Completing the square for HeH₂³⁺ as a bent triatomic

Nuclei 1–3, of charges 1, 2, 1, are fixed in the xy plane with R₁₂ = 1.5, R₂₃ = 1.5 and an angle of 75° at 2, which the x axis bisects. An electron in ℝ³, at distances r₁, r₂, r₃ from them, has H = −½Δ − 1/r₁ − 2/r₂ − 1/r₃ in atomic units. We bound its ground energy E from below by an inequality that holds point by point.

Bounds are rounded outwards (lower ones down, upper ones up), and the proved floor on W also leaves a small margin. Gaps, and the percentages of them closed, come from the printed numbers.

For any real vector field F, ‖∇ψ + Fψ‖² ≥ 0 shows that E is at least the infimum of W = V + ½div F − ½|F|², V being H's potential. With unit vectors uᵢ pointing away from the nuclei, div uᵢ = 2/rᵢ. So F = u₁ + 2u₂ + u₃ cancels V exactly, but reaches |F| = 4 far away and proves only E ≥ −8.

The point group C₂v makes the sites within {1,3} equivalent. The distances are
site | to 1 | to 2 | to 3
1 | 0 | 1.5 | 1.83
2 | 1.5 | 0 | 1.5

Keep those cusps but let F = Σ fᵢuᵢ weaken with tᵢ = rᵢ/(rᵢ + 1.2). Then V + ½div F = Σ [(fᵢ − Zᵢ)/rᵢ + ½uᵢ·∇fᵢ], Zᵢ being the charges. Tuning the coefficients, and then searching among round ones nearby, gives
f₁ = 1 − t₁ − 1.5t₁² + 0.5t₁t₂ + 0.5t₁t₃,
f₂ = 2 − 3t₂ − 1.5t₂² + 3t₂(t₁+t₃),
and the others by symmetry. Far away every t is 1, so Σ fᵢ = 2×(−0.5) + 3.5 = 2.5 and W = −3.125. At some nearer points, in floating point, with W from the two rounded columns before it:
point | all tᵢ | all fᵢ | V + ½div F | ½F² | W
centroid | 0.45 0.40 0.45 | 0.43 1.65 0.43 | −2.471 | 0.855 | −3.326
midway 1–2 | 0.38 0.38 0.55 | 0.57 1.71 0.20 | −2.353 | 0.716 | −3.069
midway 1–3 | 0.43 0.50 0.43 | 0.49 1.43 0.49 | −2.353 | 1.016 | −3.369
1.2 beyond 1, seen from the centroid | 0.50 0.69 0.71 | 0.47 1.73 −0.05 | −0.895 | 2.303 | −3.198
1.2 beyond 2, seen from the centroid | 0.68 0.50 0.68 | 0.03 2.17 0.03 | −0.667 | 2.455 | −3.122
At a nucleus W stays finite, but can depend on the direction of approach: −3.03 ± 0.14 at 1 and −3.14 ± 0.25 at 2. The lowest value that a search finds is −3.679, at the distances 1.5, 0.58, 1.5 from the nuclei. Points prove nothing between them, so interval arithmetic covers space, up to symmetry, with about 10000 boxes, and proves W ≥ −3.69 in all of them and beyond. Hence E ≥ −3.69.

W is concave in the coefficients, so tuning them is a convex problem. The proved floors below come from unrounded coefficients, tuned with a penalty on their size and a margin far away to spare boxes; the last column is the optimum without those, on sample points and uncertified. If ten million boxes give no proof, the penalty is raised, and the table counts only the last try. Gaps are measured from the top of −3.3949 ≤ E ≤ −3.3899, which 17 Sturmian shells give in 1.7 s.
terms in fᵢ | coefficients | E ≥ | gap/(−E) | boxes | time | optimum
tᵢ | 2 | −5.72 | 69% | 2000 | 0.1 s | −5.69
up to tᵢ² | 4 | −4.42 | 30% | 6000 | 0.2 s | −4.35
up to tᵢ⁴ | 8 | −3.82 | 13% | 20000 | 0.3 s | −3.81
up to tᵢ², tᵢtⱼ | 7 | −3.65 | 7.7% | 20000 | 0.4 s | −3.63
up to tᵢ³, tᵢtⱼ | 9 | −3.56 | 5.0% | 30000 | 0.5 s | −3.55
up to tᵢ⁴, tᵢtⱼ, tᵢ²tⱼ, tᵢtⱼ² | 17 | −3.414 | 0.71% | 1000000 | 2.3 s | −3.413

From the optimum −4.35, two more powers of tᵢ close 56% of the gap, and the products tᵢtⱼ instead close 75%. Leaving out one product and its symmetric partners lowers the optimum −3.63 to −4.02 for t₁t₂ (1.5 apart), but widens the fourth row's optimal gap by under a fifth for t₁t₃ (1.83 apart).